Raising a lower bound with T1 and T2 operators, a few at a time: 4 electrons in 5 orbitals of the molecule B=COC#C with its O–C4–C5 angle at 75°

The molecule C₃H₃BO (SMILES B=COC#C, with its heavy atoms numbered from the left), with its O–C4–C5 angle set to 75°. It lies in the xy plane. Bond lengths in Å: C4–C5 1.20. We keep 4 electrons in 5 localized RHF/6-31G orbitals, and freeze the other 30. Filled in the mean field: 1 = σ(C4–C5), 2 = πz(C4–C5). Empty: 3 = πz*(C4–C5), 4 = sp(O) − p(C5), 5 = σ*(C4–C5).

Let a_p and b_p remove an up and a down electron from orbital p, and E_pq = a_p†a_q + b_p†b_q. Then H = Σ h_pq E_pq + ½ Σ (pq|rs) (E_pq E_rs − δ_qr E_ps) is defined by these rounded integrals, with h_pq = h_qp and (pq|rs) = (qp|rs) = (rs|pq). Any others are set to zero. That can drop small repulsion integrals, apart from their mean field, which we add to h. With that and the rounding, this H is only a model of the active space. Energies are in millihartree.
h11 = −2791, h22 = −1943, h33 = −1534, h44 = −1633, h55 = −1189, h14 = 29, h15 = 76, h23 = 52, h45 = 94
(11|11) = 779, (11|22) = 544, (11|33) = 528, (11|44) = 526, (11|55) = 704, (22|22) = 504, (22|33) = 463, (22|44) = 482, (22|55) = 521, (33|33) = 535, (33|44) = 419, (33|55) = 545, (44|44) = 617, (44|55) = 511, (55|55) = 694
(12|12) = 75, (13|13) = 27, (14|14) = 39, (15|15) = 140, (23|23) = 120, (24|24) = 22, (25|25) = 30, (34|34) = 11, (35|35) = 42, (45|45) = 32
(11|14) = −13, (11|15) = −9, (11|45) = 6, (22|14) = −13, (22|15) = −41, (22|23) = −48, (22|45) = 9, (33|14) = −16, (33|15) = 44, (33|23) = 56, (33|45) = 13, (44|14) = −22, (44|15) = −92, (44|23) = −90, (44|45) = 16, (55|14) = −13, (55|15) = 13, (55|23) = 16, (55|45) = 9
(12|13) = 4, (12|24) = −11, (12|25) = −16, (12|34) = 3, (12|35) = 48, (13|25) = 25, (13|34) = −3, (13|35) = 14, (14|15) = −6, (14|23) = −3, (14|45) = −33, (15|23) = 97, (15|45) = 5, (23|45) = 3, (24|25) = 4, (24|34) = −14, (24|35) = −6, (25|34) = −3

E₀ is the lowest energy of this finite-basis H for 4 electrons with total spin 0. ⟨H⟩ is linear in the moments γ_pq = ⟨E_pq⟩ and Γ(pq|rs) = ⟨E_pq E_rs⟩ − δ_qr γ_ps, the spin-free one- and two-electron reduced density matrices (RDMs). As H is real, we can take the state to be real, with γ_pq = γ_qp and Γ(pq|rs) = Γ(rs|pq) = Γ(qp|sr). Minimizing ⟨H⟩ over all values of the moments that meet a chosen set of necessary conditions is a semidefinite program, and gives a lower bound (the variational 2-RDM method, or bootstrap).

Our operators are the excitations E_pq, the triplet excitations M_pq = √6 b_p†a_q, the singlet pairs S_pq = b_q a_p + b_p a_q, the triplet pairs T_pq = √6 a_q a_p, the hole pairs S† and T†, and c_p = √2 a_p and c†. The square roots only clear fractions. Averaging a state over all directions of its spin leaves γ and Γ unchanged, so we always do so, for trial states too. Then γ and Γ determine the averages of our operators' products, through ⟨a_p†a_q⟩ = γ_pq/2, ⟨a_p†b_r†b_s a_q⟩ = [2Γ(pq|rs) + Γ(ps|rq)]/6 and ⟨a_p†a_r†a_s a_q⟩ = [Γ(pq|rs) − Γ(ps|rq)]/6, and the same with a and b exchanged.

The N-representability conditions that we impose are:
- Sum rules, two for the number of electrons and one for the total spin: Σ γ_pp = 4, Σ_r Γ(pq|rr) = 3γ_pq and Σ_r Γ(pr|rq) = 0.
- The square O†O has ⟨O†O⟩ ≥ 0 for every real combination O of the operators in a chosen basis, so that their moment matrix ⟨A†B⟩ is positive semidefinite. It has a block for each type of operator, and the constant 1 counts as type E. Complete blocks give the P (S, T), Q (S†, T†) and G (E, M) conditions.

For a cubic operator O, the three-body terms cancel in the anticommutator {O†, O} = O†O + OO†, which we take as its square. So ⟨{O†, O}⟩ ≥ 0 is one more condition on the same moments (Erdahl). Cubic operators in the basis get blocks of their own, with entries ⟨{A†, B}⟩. The blocks Ec and Ma hold the products E_pq c_r (spin 1/2) and M_pq a_r (spin 3/2), and if complete they give the T2 condition. Sc and Ta hold S_pq c_r (spin 1/2) and T_pq a_r (spin 3/2), and give T1. Not all are independent, as S_pq c_r + S_qr c_p + S_rp c_q = 0. As in the T2′ condition, block Ec can also take linear operators L′ and L″, through ⟨(O + L′)†(O + L′) + (O + L″)(O + L″)†⟩ ≥ 0. We still write this as ⟨{O†, O}⟩, counting L′ and L″ among O's terms and marking them, as in c1′ and c1″.

This H is small enough to diagonalize, so we do that first. To make a trial state, we take the main kets of the exact lowest state, and optimize and round their amplitudes. This trial state, which we don't normalize, gives an upper bound. In its kets, pq creates the singlet pair a_p†b_q† + a_q†b_p†, and pp creates a_p†b_p†.
ψ = 1000|11 22⟩ − 132|11 33⟩ − 42|22 55⟩ + 34|11 23⟩ − 26|15 23⟩ − 24|11 44⟩ − 19|22 44⟩ + 18|12 35⟩ − 12|11 55⟩ − 11|22 33⟩ + 9|33 55⟩ + 8|15 33⟩ + 5|14 23⟩ + 5|22 45⟩ − 3|15 22⟩ + 3|33 44⟩ − 2|23 44⟩ − |14 33⟩ − |15 44⟩ − |33 45⟩ + |44 55⟩
Its energy is U ≈ −6195.761, and its correlation energy, counted from its first ket, is 37. The orbitals hold 1.99, 1.96, 0.04, 0.00 and 0.01 electrons. By the gap we mean U minus the lower bound, and by a gain or loss a rise or fall of the lower bound. We also use E₀ to judge our progress and decide when to stop.

We start with every linear and quadratic operator in the basis. The bound is then −6196.964.

At each step we look for single operators or small groups that would rule out the current minimizer, and shortlist them, mainly by cheap estimates that use ψ. We try each candidate by solving again, and keep the one that raises the bound most per operator. Those that we show or work through are picked afterwards: the winner, and a sample that favours large gains and violations. Choices are made before rounding, and ties or very near ties are broken arbitrarily. Gains, losses and computed bounds follow from the rounded gaps, so a very small gain or loss shows as zero. Moments, matrix entries, weights and other diagnostics are each rounded from unrounded values, so they can disagree in the last digits, or show as zero when small. Numbers are computed in floating point unless they are called proved. Proved bounds are rounded outwards, and the windows between them come from the printed numbers, as do percentages. By the minimizer we mean the optimal moments, taken near their analytic centre if they aren't unique.

Step 1. The gap is 1.203. We try 22 candidates, and show 4.
The off-diagonal moments that lower the minimizer's energy most, relative to ψ, are Γ(13|25) = 0.000 (0.015 in ψ; coefficient 50 in ⟨H⟩, counting every term with this moment), Γ(14|14) = −0.055 (−0.038 in ψ; coefficient 39 in ⟨H⟩), Γ(15|15) = −0.089 (−0.084 in ψ; coefficient 140 in ⟨H⟩) and Γ(23|23) = −0.263 (−0.258 in ψ; coefficient 120 in ⟨H⟩).
Gains from some candidates: E31c5 → 0.033; M11a2 and M52a5 → 0.024; M22a3, M43a4 and M53a5 → 0.097; M43a4 → 0.039.
A larger group can help where its members can't. So when progress is slow, we may also add many of a block's operators at once, and repeatedly drop those that the certificate needs least. Of the groups along the way that are small enough for one step (never over 14) and keep over 15% of the gain that the pruning starts with, we take the one that gains most per operator. Blocks that are hardly violated or lack fewer than four operators are left out. A dash means that the operators added gain too little to be worth pruning, or that pruning left no such group. In block Ec the pruning starts from only 64 of the missing operators.
block | lowest eigenvalue if complete | missing operators | gain from all | group left by pruning | its gain | per operator
Ec | −0.0084 | 135 | 1.175 | E11c1, E15c1, E15c5, E23c5, E25c3, E32c5, E33c1, E33c5, E51c5, E55c1, c1′, c5″ | 0.273 | 0.023
Ma | −0.0078 | 50 | 1.020 | M11a3, M11a5, M13a4, M13a5, M21a5, M22a3, M31a5, M32a5, M33a5, M41a3, M42a5, M51a3, M52a4, M52a5 | 0.566 | 0.040
Sc | −0.0088 | 50 | 0.873 | S11c5, S13c2, S22c1, S22c5, S23c1, S25c1, S33c5, S44c5 | 0.410 | 0.051
We keep S11c5, S13c2, S22c1, S22c5, S23c1, S25c1, S33c5 and S44c5.

The dual solution is a certificate: it writes ⟨H⟩ as the bound plus nonnegative terms, such as weighted squares. A term's slack is its value in ψ, so the slacks add up to the gap and show where the bound, or ψ, falls short. In a tight certificate, an operator's square can therefore have a large weight only if the operator nearly annihilates ψ. A certificate's split into squares isn't unique, so squares that we quote in different places can come from different splits. In tables, O combines the new operators, and perhaps some already in the basis, so that its square has a negative average at the minimizer.

Step 2. The gap is 0.793. We try 47 candidates, and show 6.
Slack in each block or other part of the certificate, leaving out any that rounds to zero: E 0.27, M 0.13, S 0.08, T 0.21, Sc 0.10.
Off the diagonal, the energy is lowered most by Γ(23|23) = −0.264 (−0.258 in ψ; coefficient 120 in ⟨H⟩), Γ(15|15) = −0.088 (−0.084 in ψ; coefficient 140 in ⟨H⟩) and Γ(14|14) = −0.052 (−0.038 in ψ; coefficient 39 in ⟨H⟩).
The minimizer has Γ(13|31) = −0.0443 (−0.0419 in ψ; coefficient 27 in ⟨H⟩) and γ33 = 0.0447 (0.0426 in ψ). For A = S13c2, B = S23c1, C = S24c3 and D = S22c1,
⟨{A†, A}⟩ = 4 − 2γ11 − 2γ22 − 2γ33 + Γ(11|22) + 2Γ(11|33) + 2Γ(13|31) + Γ(22|33) = 0.002554
⟨{A†, B}⟩ = −2 + γ11 + γ22 + γ33 − Γ(11|33) + Γ(12|21) − Γ(13|31) − Γ(22|33) − Γ(23|32) = −0.00629, ⟨{B†, B}⟩ = 4 − 2γ11 − 2γ22 − 2γ33 + Γ(11|22) + Γ(11|33) + 2Γ(22|33) + 2Γ(23|32) = 0.0288
⟨{A†, C}⟩ = γ14 − Γ(12|24) − Γ(13|34) − Γ(14|22) − Γ(14|33) = −0.00071, ⟨{B†, C}⟩ = γ14 − Γ(12|24) + Γ(13|34) − Γ(14|22) = −0.0028, ⟨{C†, C}⟩ = 4 − 2γ22 − 2γ33 − 2γ44 + Γ(22|33) + 2Γ(22|44) + 2Γ(24|42) + Γ(33|44) = 0.0088
⟨{A†, D}⟩ = 2γ23 − 2Γ(11|23) − 2Γ(12|31) − 2Γ(22|23) = −0.1356, ⟨{B†, D}⟩ = −4γ23 + 2Γ(11|23) + 4Γ(22|23) = 0.277, ⟨{C†, D}⟩ = 2Γ(13|24) = −0.012, ⟨{D†, D}⟩ = 8 − 4γ11 − 8γ22 + 4Γ(11|22) + 4Γ(22|22) = 7.77
So O = A + 0.1B + 0.1C + 0.014D has ⟨{O†, O}⟩ = −0.000058, against 0.00011 in ψ.
Adding S24c3 gains 0.010.
Other candidates:
add | O | ⟨{O†, O}⟩ | in ψ | gain
M11a3, M53a5 | M53a5 − 0.6 M11a3 | −0.0014 | 0.00033 | 0.106
S13c5 | S25c1 − 0.9 S13c5 | −0.0022 | 0.0021 | 0.052
S23c5, S33c1 | S11c5 − 0.6 S23c1 + 0.6 S23c5 − 0.3 S33c1 + 0.03 S44c5 | −0.0030 | 0.0046 | 0.071
S25c4 | S25c1 + 0.03 S25c4 | −0.000086 | 0.00055 | 0.003
S33c1 | S23c1 − 0.7 S22c5 + 0.3 S33c1 − 0.06 S33c5 − 0.01 S44c5 | −0.0014 | 0.0014 | 0.044
We keep M11a3 and M53a5. The new certificate has M11a3 in the square of M53a5 − 0.59 M11a3, with weight 147.

Step 3. The gap is 0.687. We try 41 candidates, and show 6.
Terms with most slack, taking at most one from each block: the square of E15 + 0.37 E23 + 0.17 E33 − 0.41 + … with weight 554 has 0.16; the square of T24 + 0.5 T35 − 0.46 T34 + 0.4 T25 + … with weight 25 has 0.06; the square of S11c5 − 0.79 S23c1 + 0.43 S22c5 + 0.04 S33c5 + … with weight 69 has 0.05.
The minimizer has Γ(13|31) = −0.0436 (−0.0419 in ψ; coefficient 27 in ⟨H⟩) and Γ(33|33) = 0.0361 (0.0345 in ψ). For A = M32a3 and B = M11a2,
⟨{A†, A}⟩ = 3γ33 − Γ(22|33) − 2Γ(23|32) − 3Γ(33|33) = 0.0040
⟨{A†, B}⟩ = Γ(11|33) + 2Γ(13|31) = −0.0064, ⟨{B†, B}⟩ = 3γ11 − 3Γ(11|11) − Γ(11|22) − 2Γ(12|21) = 0.0067
So O = A + 0.8B has ⟨{O†, O}⟩ = −0.0020, against 0.00056 in ψ.
Adding M11a2 and M32a3 gains 0.073, and separately they gain 0.032 and 0.000.
Other candidates:
add | O | ⟨{O†, O}⟩ | in ψ | gain
M11a2, M53a4 | M53a5 − 0.6 M11a3 + 0.2 M11a2 − 0.2 M53a4 | −0.00077 | 0.00035 | 0.077
M12a4 | M53a5 − 0.6 M11a3 + 0.04 M12a4 | −0.00017 | 0.00024 | 0.023
S11c4 | S11c5 − 0.2 S11c4 − 0.2 S22c5 − 0.02 S33c5 + 0.02 S44c5 | −0.00059 | 0.00094 | 0.021
S33c1 | S23c1 − 0.75 S22c5 + 0.28 S33c1 − 0.07 S33c5 − 0.01 S44c5 | −0.0010 | 0.0014 | 0.042
S55c4 | S11c5 − 0.2 S22c5 − 0.02 S33c5 + 0.02 S44c5 + 0.01 S55c4 | −0.00041 | 0.00080 | 0.027
We keep S33c1, which takes three electrons from σ(C4–C5) and πz*(C4–C5). Since S33c1 takes an electron from the nearly empty πz*(C4–C5), and its adjoint puts an electron into the nearly full σ(C4–C5), both nearly annihilate ψ, and its square averages to only 0.15 there. The new certificate has S33c1 in the square of S23c1 − 0.9 S11c5 − 0.61 S22c5 + 0.12 S33c1 − 0.12 S13c2 + …, with weight 56, and its cross terms with S33c1 supply 58 of the coefficient 112 of Γ(23|33) in ⟨H⟩.

Step 4. The gap is 0.645. We try 44 candidates, and show 10.
(a) The minimizer has Γ(11|33) = 0.0811 (0.0783 in ψ) and Γ(55|55) = 0.00416 (0.00387 in ψ). For A = M53a5, B = M11a3 and C = M53a4,
⟨{A†, A}⟩ = 3γ55 − Γ(33|55) − 2Γ(35|53) − 3Γ(55|55) = 0.00775
⟨{A†, B}⟩ = Γ(11|55) + 2Γ(15|51) = 0.01309, ⟨{B†, B}⟩ = 3γ11 − 3Γ(11|11) − Γ(11|33) − 2Γ(13|31) = 0.0221
⟨{A†, C}⟩ = Γ(33|45) − Γ(34|53) − 3Γ(45|55) = 0.0014, ⟨{B†, C}⟩ = Γ(11|45) + 2Γ(14|51) = −0.0022, ⟨{C†, C}⟩ = 3γ55 + Γ(33|44) − 2Γ(33|55) − Γ(34|43) − Γ(35|53) − 2Γ(44|55) − Γ(45|54) = 0.015
So O = A − 0.6B − 0.2C has ⟨{O†, O}⟩ = −0.00049, against 0.00028 in ψ.
Adding M53a4 gains 0.040.
(b) The minimizer has Γ(11|55) = 0.0057 (0.0064 in ψ) and Γ(14|14) = −0.049 (−0.038 in ψ; coefficient 39 in ⟨H⟩). For A = S11c5, B = S22c5, C = S44c5 and D = S55c4,
⟨{A†, A}⟩ = 8 − 8γ11 − 4γ55 + 4Γ(11|11) + 4Γ(11|55) = 0.00617
⟨{A†, B}⟩ = 4Γ(12|12) = 0.01547, ⟨{B†, B}⟩ = 8 − 8γ22 − 4γ55 + 4Γ(22|22) + 4Γ(22|55) = 0.161
⟨{A†, C}⟩ = 4Γ(14|14) = −0.1958, ⟨{B†, C}⟩ = 4Γ(24|24) = −0.155, ⟨{C†, C}⟩ = 8 − 8γ44 − 4γ55 + 4Γ(44|44) + 4Γ(44|55) = 7.96
⟨{A†, D}⟩ = −4Γ(14|15) = −0.0680, ⟨{B†, D}⟩ = −4Γ(24|25) = 0.045, ⟨{C†, D}⟩ = 4γ45 − 4Γ(44|45) − 4Γ(45|55) = 0.00, ⟨{D†, D}⟩ = 8 − 4γ44 − 8γ55 + 4Γ(44|55) + 4Γ(55|55) = 7.93
So O = A − 0.08B + 0.023C + 0.01D has ⟨{O†, O}⟩ = −0.00014, against 0.0011 in ψ.
Adding S55c4 gains 0.026.
Gains from other candidates: M11a2, M52a5 and M53a4 → 0.088; M22a3 → 0.007; M34a5 → 0.008; M42a5 → 0.008; S13c5 and S15c2 → 0.017; S23c5 → 0.015; S34c1 → 0.000; S35c2 → 0.014.
We keep M53a4, which takes two electrons from πz*(C4–C5) and sp(O) − p(C5) and puts one into σ*(C4–C5). Since M53a4 takes an electron from the nearly empty sp(O) − p(C5), and its adjoint takes an electron from the nearly empty σ*(C4–C5), both nearly annihilate ψ, and its square averages to only 0.015 there. The new certificate has M53a4 in the square of M53a5 − 0.6 M11a3 − 0.11 M53a4, with weight 137.

Step 5. The gap is 0.605. We try 41 candidates, and show 6.
The minimizer has Γ(11|33) = 0.0807 (0.0783 in ψ) and Γ(55|55) = 0.00414 (0.00387 in ψ). For A = M53a5, B = M11a3, C = M11a2 and D = M53a4,
⟨{A†, A}⟩ = 3γ55 − Γ(33|55) − 2Γ(35|53) − 3Γ(55|55) = 0.00789
⟨{A†, B}⟩ = Γ(11|55) + 2Γ(15|51) = 0.01309, ⟨{B†, B}⟩ = 3γ11 − 3Γ(11|11) − Γ(11|33) − 2Γ(13|31) = 0.02222
⟨{A†, C}⟩ = 0, ⟨{B†, C}⟩ = −Γ(11|23) − 2Γ(12|31) = 0.00221, ⟨{C†, C}⟩ = 3γ11 − 3Γ(11|11) − Γ(11|22) − 2Γ(12|21) = 0.0066
⟨{A†, D}⟩ = Γ(33|45) − Γ(34|53) − 3Γ(45|55) = 0.0004, ⟨{B†, D}⟩ = Γ(11|45) + 2Γ(14|51) = −0.0020, ⟨{C†, D}⟩ = 0, ⟨{D†, D}⟩ = 3γ55 + Γ(33|44) − 2Γ(33|55) − Γ(34|43) − Γ(35|53) − 2Γ(44|55) − Γ(45|54) = 0.015
So O = A − 0.6B + 0.2C − 0.1D has ⟨{O†, O}⟩ = −0.00026, against 0.00022 in ψ.
Adding M11a2 gains 0.024.
Other candidates:
add | O | ⟨{O†, O}⟩ | in ψ | gain
M11a2, M32a3 | M32a3 + 0.8 M11a2 | −0.0019 | 0.00056 | 0.059
M22a3 | M22a3 + 0.4 M11a3 | −0.00011 | 0.00012 | 0.002
S11c4 | S11c5 − 0.2 S11c4 − 0.2 S22c5 − 0.02 S33c5 + 0.02 S44c5 | −0.00075 | 0.00094 | 0.020
S35c2 | S11c5 − 0.4 S23c1 − 0.3 S35c2 − 0.17 S33c1 + 0.025 S44c5 | −0.00028 | 0.0010 | 0.015
S45c1 | S11c5 + 0.8 S13c2 − 0.5 S45c1 − 0.3 S23c1 + 0.03 S44c5 + 0.02 S22c1 | −0.0010 | 0.0032 | 0.005
We keep M11a2 and M32a3. The new certificate has M11a2 in the square of M32a3 + 0.8 M11a2 + 0.6 M53a5 − 0.46 M11a3 + …, with weight 28.

Step 6. The gap is 0.546. We try 42 candidates, and show 11.
Off the diagonal, the energy is lowered most by Γ(23|23) = −0.262 (−0.258 in ψ; coefficient 120 in ⟨H⟩), Γ(15|15) = −0.0873 (−0.0840 in ψ; coefficient 140 in ⟨H⟩), Γ(14|14) = −0.047 (−0.038 in ψ; coefficient 39 in ⟨H⟩) and Γ(14|22) = 0.010 (0.001 in ψ; coefficient −26 in ⟨H⟩).
The minimizer has Γ(13|31) = −0.0431 (−0.0419 in ψ; coefficient 27 in ⟨H⟩). For A = M11a2, B = M32a3, C = M52a5 and D = M11a3,
⟨{A†, A}⟩ = 3γ11 − 3Γ(11|11) − Γ(11|22) − 2Γ(12|21) = 0.00774
⟨{A†, B}⟩ = Γ(11|33) + 2Γ(13|31) = −0.00566, ⟨{B†, B}⟩ = 3γ33 − Γ(22|33) − 2Γ(23|32) − 3Γ(33|33) = 0.0044
⟨{A†, C}⟩ = Γ(11|55) + 2Γ(15|51) = 0.01339, ⟨{B†, C}⟩ = −Γ(33|55) − 2Γ(35|53) = −0.00934, ⟨{C†, C}⟩ = 3γ55 − Γ(22|55) − 2Γ(25|52) − 3Γ(55|55) = 0.0229
⟨{A†, D}⟩ = −Γ(11|23) − 2Γ(12|31) = 0.00113, ⟨{B†, D}⟩ = −Γ(11|23) − 2Γ(12|31) = 0.0011, ⟨{C†, D}⟩ = 0, ⟨{D†, D}⟩ = 3γ11 − 3Γ(11|11) − Γ(11|33) − 2Γ(13|31) = 0.022
So O = A + 0.4B − 0.4C − 0.1D has ⟨{O†, O}⟩ = −0.00024, against 0.00040 in ψ.
Adding M52a5 gains 0.007.
Other candidates:
add | O | ⟨{O†, O}⟩ | in ψ | gain
M34a5, M41a2, M43a5 | M43a5 + 0.4 M53a4 + 0.2 M53a5 + 0.1 M34a5 − 0.03 M41a2 | −0.0013 | 0.0019 | 0.055
M41a2 | M53a5 − 0.6 M11a3 − 0.13 M53a4 − 0.12 M32a3 − 0.004 M41a2 | −0.000068 | 0.000052 | 0.010
M41a3 | M32a3 + 0.8 M11a2 + 0.5 M53a5 − 0.4 M11a3 − 0.04 M41a3 | −0.00019 | 0.00024 | 0.006
M42a4 | M32a3 + 0.7 M11a2 + 0.7 M42a4 | −0.00026 | 0.00087 | 0.007
M43a4 | M43a4 + 0.2 M53a4 | −0.00017 | 0.00028 | 0.003
M43a5 | M53a5 − 0.65 M11a3 − 0.2 M43a5 − 0.2 M53a4 − 0.15 M32a3 | −0.00011 | 0.00014 | 0.006
S11c4 | S11c5 − 0.2 S11c4 − 0.1 S22c5 + 0.02 S44c5 | −0.00046 | 0.0010 | 0.022
S22c4, S33c4 | S11c5 − 0.43 S22c4 − 0.35 S23c1 − 0.06 S33c4 + 0.027 S44c5 + 0.013 S22c1 | −0.00084 | 0.0013 | 0.034
S44c1 | S11c5 − 0.4 S13c2 − 0.34 S23c1 + 0.06 S44c1 + 0.023 S44c5 + 0.005 S22c1 | −0.000076 | 0.00048 | 0.008
S55c4 | S11c5 − 0.6 S13c2 − 0.33 S23c1 + 0.023 S44c5 + 0.01 S55c4 | −0.00033 | 0.00045 | 0.024
We keep S55c4, which takes three electrons from sp(O) − p(C5) and σ*(C4–C5).

Step 7. The gap is 0.522. We try 41 candidates, and show 6.
Slack by part: E 0.24, M 0.05, S 0.08, T 0.08, Ma 0.03, Sc 0.04.
add | O | ⟨{O†, O}⟩ | in ψ | gain
M12a4, M34a5, M41a2, M42a5, M43a5 | M43a5 + 0.5 M53a4 + 0.2 M42a5 + 0.1 M12a4 + 0.1 M34a5 − 0.02 M41a2 | −0.0022 | 0.0016 | 0.107
M13a4, M41a3, M42a5, M43a5, M52a4 | M52a4 + 0.6 M42a5 − 0.3 M43a5 − 0.3 M53a4 + 0.2 M41a3 − 0.04 M13a4 | −0.0025 | 0.00082 | 0.125
M22a3 | M22a3 − 0.7 M32a3 − 0.4 M11a2 + 0.4 M11a3 | −0.00025 | 0.00020 | 0.004
M34a5, M41a2, M43a5 | M43a5 + 0.4 M53a4 + 0.2 M53a5 + 0.1 M34a5 − 0.03 M41a2 | −0.0015 | 0.0019 | 0.062
M41a3, M52a5 | M11a2 − 0.6 M52a5 − 0.05 M41a3 | −0.00043 | 0.00021 | 0.029
S45c1 | S11c5 − 0.3 S23c1 − 0.3 S45c1 + 0.024 S44c5 + 0.01 S22c1 + 0.005 S55c4 | −0.00022 | 0.00095 | 0.004
We keep M13a4, M41a3, M42a5, M43a5 and M52a4. To see why M52a4 and M13a4 go together, note that (M52a4)†|15 23⟩ = −(M13a4)†|11 22⟩ and (M52a4)†|12 35⟩ = (M13a4)†|11 22⟩. In ψ, |15 23⟩, |12 35⟩ and |11 22⟩ have amplitudes −26, 18 and 1000, so they cancel in the adjoint of M52a4 − 0.044 M13a4. Its square averages to 0.0039 in ψ, against 0.015 for M52a4 alone.

Step 8. The gap is 0.397. We try 36 candidates, and show 10.
(a) The minimizer has Γ(33|33) = 0.0354 (0.0345 in ψ) and Γ(13|31) = −0.0428 (−0.0419 in ψ; coefficient 27 in ⟨H⟩). For A = M32a3, B = M42a4, C = M11a2 and D = M41a3,
⟨{A†, A}⟩ = 3γ33 − Γ(22|33) − 2Γ(23|32) − 3Γ(33|33) = 0.00419
⟨{A†, B}⟩ = −Γ(33|44) − 2Γ(34|43) = −0.00068, ⟨{B†, B}⟩ = 3γ44 − Γ(22|44) − 2Γ(24|42) − 3Γ(44|44) = 0.00093
⟨{A†, C}⟩ = Γ(11|33) + 2Γ(13|31) = −0.00554, ⟨{B†, C}⟩ = Γ(11|44) + 2Γ(14|41) = 0.00010, ⟨{C†, C}⟩ = 3γ11 − 3Γ(11|11) − Γ(11|22) − 2Γ(12|21) = 0.00830
⟨{A†, D}⟩ = −2Γ(12|34) − Γ(14|32) = −0.0011, ⟨{B†, D}⟩ = Γ(12|34) − Γ(14|32) = 0.0070, ⟨{C†, D}⟩ = −Γ(12|34) − 2Γ(14|32) = 0.0059, ⟨{D†, D}⟩ = 3γ44 + Γ(11|33) − 2Γ(11|44) − Γ(13|31) − Γ(14|41) − 2Γ(33|44) − Γ(34|43) = 0.125
So O = A + B + 0.7C − 0.1D has ⟨{O†, O}⟩ = −0.00055, against 0.00070 in ψ.
Adding M42a4 gains 0.039.
(b) For A = M11a2, B = M52a5 and C = M41a3,
⟨{A†, A}⟩ = 3γ11 − 3Γ(11|11) − Γ(11|22) − 2Γ(12|21) = 0.00830
⟨{A†, B}⟩ = Γ(11|55) + 2Γ(15|51) = 0.01374, ⟨{B†, B}⟩ = 3γ55 − Γ(22|55) − 2Γ(25|52) − 3Γ(55|55) = 0.02294
⟨{A†, C}⟩ = −Γ(12|34) − 2Γ(14|32) = 0.0059, ⟨{B†, C}⟩ = 0, ⟨{C†, C}⟩ = 3γ44 + Γ(11|33) − 2Γ(11|44) − Γ(13|31) − Γ(14|41) − 2Γ(33|44) − Γ(34|43) = 0.13
So O = A − 0.6B − 0.05C has ⟨{O†, O}⟩ = −0.00019, against 0.00021 in ψ.
Adding M52a5 gains 0.039.
Gains from other candidates: M12a4, M34a5 and M41a2 → 0.053; M24a5 → 0.003; M34a5 and M41a2 → 0.040; M43a4 → 0.025; S22c4 → 0.022; S23c5 → 0.005; S24c3 → 0.007; S45c1 → 0.005.
We keep M42a4, which takes two electrons from πz(C4–C5) and sp(O) − p(C5) and puts one into sp(O) − p(C5).

Step 9. The gap is 0.358. We try 33 candidates, and show 7.
Slack by part: E 0.172, M 0.045, S 0.039, T 0.003, Ma 0.069, Sc 0.030.
Terms with most slack: the square of E15 + 0.37 E23 + 0.16 E33 − 0.33 + … with weight 568 has 0.12; the square of M52a4 + 0.49 M42a5 − 0.39 M42a4 − 0.31 M53a4 + … with weight 71 has 0.06.
Gains from some candidates: M13a5 → 0.009; M22a3 → 0.010; M31a4 → 0.003; M43a4 → 0.010; S11c4 → 0.004; S22c4 → 0.014; S33c4 → 0.012.
We again add many operators at once and prune them. In block Ec the pruning starts from only 64 of the missing operators.
block | lowest eigenvalue if complete | missing operators | gain from all | group left by pruning | its gain | per operator
Ec | −0.0023 | 135 | 0.330 | E11c1, E15c5, E21c3, E22c5, E23c5, E25c2, E25c3, E31c3, E32c1, E33c1, E33c5, E35c2, E51c1, c1′ | 0.010 | 0.0007
Ma | −0.0019 | 39 | 0.175 | M12a5, M21a5, M22a3, M31a5, M34a5, M51a2 | 0.069 | 0.012
Sc | −0.0020 | 40 | 0.114 | S22c4, S44c1 | 0.025 | 0.013
We keep S22c4, which takes three electrons from πz(C4–C5) and sp(O) − p(C5).

Step 10. The gap is 0.344. We try 33 candidates, and show 5.
Gains from some candidates: M13a5 → 0.010; M22a3 → 0.010; M43a4 → 0.010; S14c5 and S45c1 → 0.008; S44c1 → 0.011.
We again add many operators at once and prune them. In block Ec the pruning starts from only 64 of the missing operators.
block | lowest eigenvalue if complete | missing operators | gain from all | group left by pruning | its gain | per operator
Ec | −0.0021 | 135 | 0.316 | – | – | –
Ma | −0.0020 | 39 | 0.161 | M12a5, M21a5, M22a3, M31a5, M34a5, M51a2 | 0.071 | 0.012
Sc | −0.0019 | 39 | 0.100 | S11c4, S33c4, S34c2, S44c1, S45c1 | 0.034 | 0.0068
We keep M12a5, M21a5, M22a3, M31a5, M34a5 and M51a2.

Steps 11 to 13, showing only what we keep:
step | gap | add | O | ⟨{O†, O}⟩ | in ψ | gain
11 | 0.273 | M41a2 | M22a3 + 0.7 M53a5 + 0.4 M43a5 + 0.3 M31a5 + 0.07 M34a5 − 0.01 M41a2 | −0.00024 | 0.00034 | 0.011
12 | 0.262 | S44c1 | S11c5 − 0.3 S23c1 + 0.07 S44c1 + 0.02 S44c5 + 0.013 S22c1 + 0.005 S55c4 | −0.00011 | 0.00020 | 0.009
13 | 0.253 | M13a5 | M22a3 − 0.16 M21a5 − 0.14 M12a5 + 0.013 M51a2 − 0.005 M13a5 | −0.000049 | 0.000028 | 0.011

Step 14. The gap is 0.242. We try 23 candidates, and show 4.
Slack by part: E 0.124, M 0.024, S 0.028, S† 0.001, T 0.001, Ma 0.053, Sc 0.011.
Terms with most slack: the square of E15 + 0.35 E23 + 0.16 E33 − 0.36 + … with weight 574 has 0.12; the square of M52a4 + 0.58 M42a5 − 0.34 M32a3 + 0.33 M21a5 + … with weight 56 has 0.028.
Gains from some candidates: M12a4 → 0.007; M21a4 → 0.006; S14c5, S23c5 and S45c1 → 0.012; S25c3 → 0.006.
We again add many operators at once and prune them. In block Ec the pruning starts from only 64 of the missing operators.
block | lowest eigenvalue if complete | missing operators | gain from all | group left by pruning | its gain | per operator
Ec | −0.0013 | 135 | 0.214 | – | – | –
Ma | −0.00079 | 31 | 0.062 | M12a4, M31a4 | 0.019 | 0.010
Sc | −0.0010 | 38 | 0.027 | S33c4, S45c1 | 0.006 | 0.0030
We keep M12a4 and M31a4.

Step 15. The gap is 0.223. We try 20 candidates, and show 5.
Gains from some candidates: M24a5 → 0.005; M51a3 → 0.004; S11c4 → 0.001; S23c5 → 0.002; S55c1 → 0.004.
We again add many operators at once and prune them. In block Ec the pruning starts from only 64 of the missing operators.
block | lowest eigenvalue if complete | missing operators | gain from all | group left by pruning | its gain | per operator
Ec | −0.0012 | 135 | 0.196 | – | – | –
Ma | −0.00050 | 29 | 0.043 | M24a5, M51a3 | 0.010 | 0.0050
Sc | −0.00042 | 38 | 0.017 | S11c4, S15c4, S33c4, S34c2, S45c1, S55c1 | 0.012 | 0.0020
We keep M24a5 and M51a3.

Step 16, showing only what we keep:
step | gap | add | O | ⟨{O†, O}⟩ | in ψ | gain
16 | 0.213 | S23c5 | (no short one found with round coefficients and a sizeable violation) | – | – | 0.005

At steps 12 and 16 we also tried adding many operators at once and pruning them, but got no better small group. With 36 operators added, the bound is −6195.969 and the gap is 0.208. We stop here to keep the program small.

Gains from completing one block: Ec → 0.181; Ma → 0.029; Sc → 0.013; Ta → 0.000.
Completing every cubic block would leave a gap of 0.026.

To see which of the first 15 choices still matter, we take each out of the final basis in turn:
operators | gain when added | loss if removed now
S11c5, S13c2, S22c1, S22c5, S23c1, S25c1, S33c5, S44c5 | 0.410 | 0.147
M11a3, M53a5 | 0.106 | 0.045
S33c1 | 0.042 | 0.017
M53a4 | 0.040 | 0.002
M11a2, M32a3 | 0.059 | 0.037
S55c4 | 0.024 | 0.022
M13a4, M41a3, M42a5, M43a5, M52a4 | 0.125 | 0.091
M42a4 | 0.039 | 0.005
S22c4 | 0.014 | 0.017
M12a5, M21a5, M22a3, M31a5, M34a5, M51a2 | 0.071 | 0.076
M41a2 | 0.011 | 0.024
S44c1 | 0.009 | 0.013
M13a5 | 0.011 | 0.010
M12a4, M31a4 | 0.019 | 0.021
M24a5, M51a3 | 0.010 | 0.013

Call an orbital full if it holds over 1.5 electrons in ψ, empty if under 0.5, and otherwise half-full. This is what the bound loses when a whole class of operators is taken out of the basis, leaving aside the constant and any linear operators:
block | takes electrons from | puts them into | operators | loss
Ma | full, full | full | 1 | 0.009
Ma | empty, full | full | 5 | 0.133
Ma | empty, empty | full | 3 | 0.030
Ma | empty, full | empty | 8 | 0.137
Ma | empty, empty | empty | 4 | 0.051
Ma | full, full | empty | 2 | 0.048
Sc | empty, full, full | – | 6 | 0.147
Sc | full, full, full | – | 1 | 0.038
Sc | empty, empty, full | – | 3 | 0.040
Sc | empty, empty, empty | – | 3 | 0.069

A cheaper search takes the candidate with the highest score per operator at each step, without trying the others. Let −v be the lowest eigenvalue that the candidate's block would have at the minimizer, and s the average in ψ of that eigenvector's square. To offset the factors √6, we divide the violations in blocks Ma and Ta by 1.5 before comparing them. From the same start, each score picks up to 14 operators, and stops sooner if it finds no candidate that fits. These are its picks, and the gap after each:
By the violation v: S11c5 and S44c5 → 1.162; S23c1, S23c5 and S33c1 → 1.050; S25c1 → 1.018; S13c2 → 0.955; S22c5 and S33c5 → 0.732; S13c5 → 0.707; S22c1 → 0.689; S11c4 → 0.663; S45c1 → 0.656; S14c5 → 0.647.
By the relative violation v/(v + s): M43a4 → 1.164; M53a4 → 1.153; M41a2 → 1.149; M22a3 → 1.131; M11a3 → 1.092; M52a5 → 1.079; M31a5 → 1.068; M11a2 → 0.872; M32a3 → 0.832; M31a4 → 0.811; M43a5 → 0.743; M34a5 → 0.707; M12a4 → 0.663; M12a5 → 0.644.
By their product v²/(v + s): S11c5 and S44c5 → 1.162; S13c2, S23c1, S23c5 and S33c1 → 1.034; S25c1 → 0.955; S22c5 and S33c5 → 0.732; S11c4, S22c4, S23c4 and S33c4 → 0.671; S22c1 → 0.642.
The search above, which also added many operators at once and pruned them, left 0.546 after 14 operators.

The sum-of-squares certificate for the conditions that we chose, rounded to rational numbers and verified in exact arithmetic, proves E₀ ≥ −6195.970. These are some of its main squares:
weight | operator | slack
676 | E15 + 0.28 E23 + 0.15 E33 − 0.3 + … | 0.109
165 | M11a3 − 0.79 M53a5 + 0.3 M21a5 − 0.28 M31a5 + … | 0.009
142 | M32a3 + 0.52 M42a4 − 0.22 M22a3 − 0.17 M11a2 + … | 0.003
120 | S11c5 − 0.53 S23c1 − 0.36 S13c2 + 0.12 S22c5 + … | 0.006
66 | S13c2 − 0.53 S23c1 + 0.49 S22c5 − 0.12 S33c1 + … | 0.010
65 | M52a4 + 0.73 M42a5 + 0.39 M11a2 + 0.35 M31a4 + … | 0.020

With the trial state, we have proved −6195.970 ≤ E₀ ≤ −6195.761, a window of 0.209, or 0.56% of ψ's correlation energy. Our earlier diagonalization gave E₀ ≈ −6195.783, so the lower bound is off by 0.187 and the upper by 0.022.